Anticommutation bounds for the Kitaev model in a field on a triangular trapezohedron

With Pauli matrices X, Y, Z on 8 sites, H is the sum of
XᵢXⱼ on i–j = 1–6, 2–8, 3–7, 4–5
YᵢYⱼ on i–j = 1–7, 2–3, 4–8, 5–6
ZᵢZⱼ on i–j = 1–2, 3–4, 5–7, 6–8
−Zᵢ on every site
Bound its lowest eigenvalue E₀.

Bounds, including those on the stars' eigenvalues, are rounded outwards (lower ones down, upper ones up). Percentages come from the printed bounds.

The 20 terms alone give E₀ ≥ −20×1 = −20. If strings P anticommute in pairs, (Σ cP)² = Σ c². Split H into such groups, and add up their minima:
  X₁X₆ + Y₅Y₆ + Z₆Z₈ ≥ −√3
  X₂X₈ + Y₂Y₃ + Z₁Z₂ ≥ −√3
  X₃X₇ + Y₁Y₇ + Z₅Z₇ ≥ −√3
  X₄X₅ + Y₄Y₈ − Z₄ ≥ −√3
  the 8 terms left, one by one, ≥ −8
So E₀ ≥ −4×√3 − 8×1 ≥ −14.929.

Halving some terms between two groups does better:
  0.5X₁X₆ + 0.5Y₅Y₆ + Z₆Z₈ ≥ −√1.5
  0.5X₁X₆ + 0.5Y₅Y₆ − Z₆ ≥ −√1.5
  0.5X₂X₈ + 0.5Y₂Y₃ + Z₁Z₂ ≥ −√1.5
  0.5X₂X₈ + 0.5Y₂Y₃ − Z₂ ≥ −√1.5
  0.5X₃X₇ + 0.5Y₁Y₇ + Z₅Z₇ ≥ −√1.5
  0.5X₃X₇ + 0.5Y₁Y₇ − Z₇ ≥ −√1.5
  0.5X₄X₅ + 0.5Y₄Y₈ + Z₃Z₄ ≥ −√1.5
  0.5X₄X₅ + 0.5Y₄Y₈ − Z₄ ≥ −√1.5
  the 4 terms left, one by one, ≥ −4
So E₀ ≥ −8×√1.5 − 4×1 ≥ −13.798.

Or split H into stars, each with the field on a site and half of each of its bonds. Their lowest eigenvalues are at least −1.659 for {1…8}, so E₀ ≥ −13.272.

From above, take a stabilizer state with Z₁ = Z₄ = Z₇ = Z₈ = +1 and Y₂Y₃ = Y₅Y₆ = −1. The other 14 terms average 0, as each anticommutes with one of these (X₁X₆ with Z₁, X₂X₈ with Z₈, X₃X₇ with Z₇, X₄X₅ with Z₄, Y₁Y₇ with Z₁, Y₄Y₈ with Z₄, Z₁Z₂ with Y₂Y₃, Z₃Z₄ with Y₂Y₃, …). So E₀ ≤ −6×1 = −6.

Diagonalization certifies −8.01419 ≤ E₀ ≤ −8.01418. Relative to that upper bound, the groups are 72% off, the stars 66% and the stabilizer state 25%. A moment bound minimizes ⟨H⟩ requiring only ⟨O†O⟩ ≥ 0, for O in the span of 1 and:
  the 24 single Paulis (19 moments after symmetry): E₀ ≥ −12.303, 54% off
  the 20 terms, knowing only which anticommute (Lovász): E₀ ≥ −13.267, 66% off
  the terms, with their true products (28 moments): E₀ ≥ −8.687, 8.4% off
  + all strings on a site or bond (187 moments, 0.2 s): E₀ ≥ −8.297, 3.5% off
  + products of touching terms (244 moments, 0.3 s): E₀ ≥ −8.167, 1.9% off
  + products of any two terms (535 moments, 3 s): E₀ ≥ −8.0176, 0.043% off

Uncertified means of each type of term:
term | Lovász | last relaxation | a ground state
XX | −0.302 | −0.589 | −0.591
YY | −0.302 | −0.513 | −0.510
ZZ | −0.905 | −0.013 | −0.008
Z | 0.905 | 0.445 | 0.447